Intermediate Hamiltonians for a Coulomb potential with an exponential well

In the continuum in three dimensions, H = −½∇² + V(r) in atomic units, with V(r) = −1/r − 8e^(−r). Bound the lowest level E with ℓ = 0 and with ℓ = 1, by splitting off a solvable Coulomb Hamiltonian H₀ and projecting the rest on N functions. Errors, in brackets, are relative to the binding energy.

Bounds are rounded outwards (lower ones down, upper ones up), and the Sturmians' κ and Z in the safe direction. Errors come from the printed numbers.

Write H = H₀ + W with W > 0. By Cauchy–Schwarz, W ≥ Σ|i⟩(B⁻¹)ᵢⱼ⟨j| for any N functions, where Bᵢⱼ = ⟨i|1/W|j⟩. Bazley takes H₀'s lowest eigenstates, so the levels are bounded below by those of an N×N matrix, but capped at the first level of H₀ that is left out. Ritz's upper bound uses ⟨i|W|j⟩ in place of B⁻¹. Integrals and eigenvalues are enclosed in interval arithmetic, and errors are measured from the middle of a validated node count's interval. The tables give that matrix's lowest eigenvalue, the cap, and the resulting bounds.

For ℓ = 0, −4.1844113 < E < −4.1844112, and the next level is between −1.119 and −1.118. The base potential −4.2/r leaves W = 3.2/r − 8e^(−r). H₀'s levels begin −8.82, −2.205 and −0.98, and its first two reduced radial functions are r e^(−21r/5) and (1 − 21r/10)r e^(−21r/10). In the first, ⟨1/W⟩ ≈ 0.499597, whose inverse 2.00161 replaces ⟨W⟩ = 20066928/2595575 ≈ 7.73121. For N = 2, with normalized functions, B ≈ [[0.4995970, −0.4791652], [−0.4791652, 2.711585]] and B⁻¹ ≈ [[2.41008, 0.425887], [0.425887, 0.444047]].
N | matrix's lowest | cap | lower | Ritz | lower, next level
1 | −6.818 | −2.205 | −6.82 (63%) | −1.08 (74%) | −2.21 (98%)
2 | −6.449 | −0.98 | −6.45 (54%) | −3.31 (21%) | −1.73 (55%)
3 | −6.359 | −0.55125 | −6.36 (52%) | −3.44 (18%) | −1.73 (55%)
4 | −6.325 | −0.3528 | −6.33 (51%) | −3.48 (17%) | −1.73 (55%)
6 | −6.299 | −0.18 | −6.30 (51%) | −3.51 (16%) | −1.73 (55%)

The deeper base −20/r, tuned for N = 6, has the levels −200, −50 and −200/9. In its lowest state, ⟨1/W⟩ ≈ 0.00410115, whose inverse 243.834 replaces ⟨W⟩ = 25677980/68921 ≈ 372.571. For N = 2, with normalized functions, B ≈ [[0.00410115, −0.00161033], [−0.00161033, 0.0175609]] and B⁻¹ ≈ [[252.942, 23.1947], [23.1947, 59.0716]].
N | matrix's lowest | cap | lower | Ritz | lower, next level
1 | 43.83 | −50 | −50.0 (1090%) | 173 (4230%) | −50.0 (4370%)
2 | −0.917 | −200/9 | −22.3 (433%) | 2.05 (149%) | −22.3 (1890%)
3 | −4.1574 | −12.5 | −12.50 (199%) | −3.79 (9.4%) | −12.5 (1020%)
4 | −4.300 | −8 | −8.00 (91%) | −4.116 (1.6%) | −8.00 (615%)
6 | −4.301 | −200/49 | −4.31 (3.0%) | −4.117 (1.6%) | −4.09 (266%)
The cap sets the lower bound on E at N = 1, 2, 3 and 4.

Bound Coulomb states are not complete, but the Sturmians Sₙ, which are r e^(−κr) times Laguerre polynomials orthonormal in the weight 1/r, are. With a base −Z/r, they make H₀ + ½κ² diagonal, with entries κ(n + 1) − Z for n = 0, 1, …. Projecting W on Sₙ/r then proves E ≥ −½κ² if that diagonal plus B⁻¹ is positive, and no omitted entry is negative. Any Z ≥ 4 keeps W positive, and Z is taken about as large as the omitted entries allow. The Ritz column uses its own κ, at which −½κ² is its result. For N = 1, κ = 2.904 and Z = 5.7 give the entries −2.796 and 0.108, and B⁻¹ ≈ 2.79688 lifts the first to 0.00088. For N = 2, κ = 2.89313 and Z = 8.6 give the entries −5.70687, −2.81374 and 0.07939. Then B ≈ [[0.172682063, −0.0206235476], [−0.0206235476, 0.188289985]], and the sum [[0.1608774, 0.6426989], [0.6426989, 2.567612]] has determinant 8.9×10⁻⁶.
N | κ | Z | lower | Sturmian Ritz | time
1 | 2.904 | 5.7 | −4.217 (0.78%) | −3.78 (9.7%) | 30 ms
2 | 2.89313 | 8.6 | −4.18511 (0.017%) | −4.172 (0.30%) | 90 ms
3 | 2.892934 | 11.5 | −4.18454 (0.0031%) | −4.18374 (0.016%) | 0.1 s
4 | 2.8928993 | 14 | −4.184434 (0.00054%) | −4.18408 (0.0079%) | 0.3 s
From below, one Sturmian beats the best result with six bound states.

For ℓ = 1, −1.66157965 < E < −1.66157964, and the next level is between −0.3212 and −0.3211. With the base −4.2/r, H₀'s levels begin −2.205, −0.98 and −0.55125, and its first two reduced radial functions are r²e^(−21r/10) and (1 − 7r/10)r²e^(−7r/5). In the first, ⟨1/W⟩ ≈ 2.631817, whose inverse 0.379966 replaces ⟨W⟩ = 22651923/37129300 ≈ 0.610082. For N = 2, with normalized functions, B ≈ [[2.63182, 0.149680], [0.149680, 1.65061]] and B⁻¹ ≈ [[0.381935, −0.0346345], [−0.0346345, 0.608977]].
N | matrix's lowest | cap | lower | Ritz | lower, next level
1 | −1.825 | −0.98 | −1.83 (10%) | −1.594 (4.1%) | −0.980 (205%)
2 | −1.824 | −0.55125 | −1.83 (10%) | −1.599 (3.8%) | −0.552 (72%)
3 | −1.824 | −0.3528 | −1.83 (10%) | −1.602 (3.6%) | −0.371 (16%)
4 | −1.824 | −0.245 | −1.83 (10%) | −1.603 (3.5%) | −0.371 (16%)
6 | −1.824 | −441/3200 | −1.83 (10%) | −1.605 (3.4%) | −0.371 (16%)

The deeper base −14/r, tuned for N = 6, has the levels −24.5, −98/9 and −49/8. In its lowest state, ⟨1/W⟩ ≈ 0.0328763, whose inverse 30.4170 replaces ⟨W⟩ = 60497941/1518750 ≈ 39.8340. For N = 2, with normalized functions, B ≈ [[0.0328763, −0.0129822], [−0.0129822, 0.0875962]] and B⁻¹ ≈ [[32.3078, 4.78818], [4.78818, 12.1257]].
N | matrix's lowest | cap | lower | Ritz | lower, next level
1 | 5.917 | −98/9 | −10.89 (555%) | 15.4 (1030%) | −10.9 (3290%)
2 | −1.285 | −49/8 | −6.13 (269%) | −0.98 (41%) | −6.13 (1810%)
3 | −1.661762 | −3.92 | −3.92 (136%) | −1.6571 (0.27%) | −3.92 (1120%)
4 | −1.66321 | −49/18 | −2.73 (64%) | −1.6594 (0.13%) | −2.73 (750%)
6 | −1.66324 | −49/32 | −1.6633 (0.10%) | −1.6598 (0.11%) | −1.54 (380%)
The cap sets the lower bound on E at N = 1, 2, 3 and 4.

With Sturmians, the entries are κ(n + 2) − Z. For N = 1, κ = 1.839 and Z = 5.5 give the entries −1.822 and 0.017, and B⁻¹ ≈ 1.82221 lifts the first to 0.00021. For N = 2, κ = 1.8255 and Z = 7.3 give the entries −3.649, −1.8235 and 0.002. Then B ≈ [[0.27391650, 0.0060612442], [0.0060612442, 0.23755961]], and the sum [[0.0038099, −0.093200], [−0.093200, 2.3883]] has determinant 0.00041.
N | κ | Z | lower | Sturmian Ritz | time
1 | 1.839 | 5.5 | −1.691 (1.8%) | −1.629 (2.0%) | 30 ms
2 | 1.8255 | 7.3 | −1.6663 (0.28%) | −1.632 (1.8%) | 90 ms
3 | 1.82318 | 9.1 | −1.66200 (0.025%) | −1.6518 (0.59%) | 0.1 s
4 | 1.822975 | 10.9 | −1.661619 (0.0024%) | −1.6603 (0.077%) | 0.2 s
6 | 1.822958 | 14 | −1.6615880 (0.00050%) | −1.661542 (0.0023%) | 0.3 s
From below, three Sturmians beat the best result with six bound states.